Frustrating spins 1 on a 7-site fragment of the face-centred cubic lattice

All 7 sites have spin s = 1. H = Σ J Sᵢ·Sⱼ over 12 bonds:
J = 1 on 1–2, 2–4, 2–6, 3–4, 3–5, 3–6, 3–7
J = x on 2–3, 4–5, 4–6, 5–7, 6–7
As x rises from 0, bound the first point x* at which the ground state's total spin changes.

Bounds are rounded outwards (lower ones down, upper ones up), and the intercepts and slopes of the states' lines are rounded up. Percentages come from the printed bounds.

Write H = A + xB. For x ≤ 0, Lieb–Mattis applies to the sublattices {1,4,5,6,7} and {2,3}, of spins 5×1 = 5 and 2×1 = 2, so S = 3. Let E be the lowest energy with S = 3, and F that of the other 7 sectors. Certified diagonalization (<0.1 s) gives, at x = 0:
S | multiplets | energy ≥ | slope ⟨B⟩ ≤
0 | 36 | −6.554 | 1.119
1 | 91 | −7.462 | 2.855
2 | 105 | −8.230 | 3.949
3 | 84 | −8.881 | 4.720
4 | 49 | −6.196 | 4.566
5 | 21 | −2.665 | 4.618
6 | 6 | 1.686 | 4.742
The one sector left out has energy ≥ 6.999.

Split B into solvable pieces, with S(…) summing spins:
  S(4,7)·S(5,6) ≥ −2×(2 + 1) = −6
  S₂·S₃ ≥ −1×(1 + 1) = −2
So B ≥ −6 − 2 = −8. By Weyl, F ≥ −8.23 − 8x while E's state at x = 0 gives E ≤ −8.88 + 4.72x, so x* ≥ 0.65/12.72 ≥ 0.0511.

E and F are concave, so they lie above their chords and below their states' lines ⟨A⟩ + x⟨B⟩. The spin holds while one of E's lines is under F's chords, and has changed once one of F's lines is under E's chords. A coarse scan first finds the spin changed at x = 0.5, so start there.
x = 0.5: E ≥ −6.591 with line −8.772 + 4.364x, and F ≥ −7.322 (S = 1) with line −6.437 − 1.767x.
  −8.88 + 4.72x minus F's chord is −0.65 at 0 and 0.802 at 0.5, so x* ≥ 0.5×0.65/1.452 ≥ 0.22.
  −6.437 − 1.767x minus E's chord is 2.444 at 0 and −0.7295 at 0.5, so x* ≤ 0.5×2.444/3.1735 ≤ 0.39.
x = 0.3: E ≥ −7.485 with line −8.853 + 4.563x, and F ≥ −7.431 (S = 2) with line −7.797 + 1.223x.
  [0, 0.3] is safe: at worst, at 0.3, −7.484 < −7.431.
  −8.853 + 4.563x minus F's chord is −0.0531 at 0.3 and 0.7505 at 0.5, so x* ≥ 0.3 + 0.2×0.0531/0.8036 ≥ 0.3132.
  −7.797 + 1.223x minus E's chord is 0.0549 at 0.3 and −0.5945 at 0.5, so x* ≤ 0.3 + 0.2×0.0549/0.6494 ≤ 0.3170.
x = 0.319: E ≥ −7.3984 with line −8.8491 + 4.548x, and F ≥ −7.4078 (S = 2) with line −7.7872 + 1.1896x.
  −8.8491 + 4.548x minus F's chord is −0.0537 at 0.3 and 0.009512 at 0.319, so x* ≥ 0.3 + 0.019×0.0537/0.063212 ≥ 0.3161.
  −7.7872 + 1.1896x minus E's chord is 0.05468 at 0.3 and −0.0093176 at 0.319, so x* ≤ 0.3 + 0.019×0.05468/0.0639976 ≤ 0.3163.

So 0.3161 ≤ x* ≤ 0.3163. The width is 0.063% of the lower end, and Weyl's bound reached 16% of that end. To first order in x, S = 0 would cross at (−6.554 + 8.881)/(4.72 − 1.119) ≈ 0.646. Classical spins start to cant near 0.305. Further diagonalization finds a ground state with S = 2 at x = 0.317; S = 1 at x = 0.5; S = 0 at x = 1; S = 1 at x = 1.5, 2, 3, 5 and 10.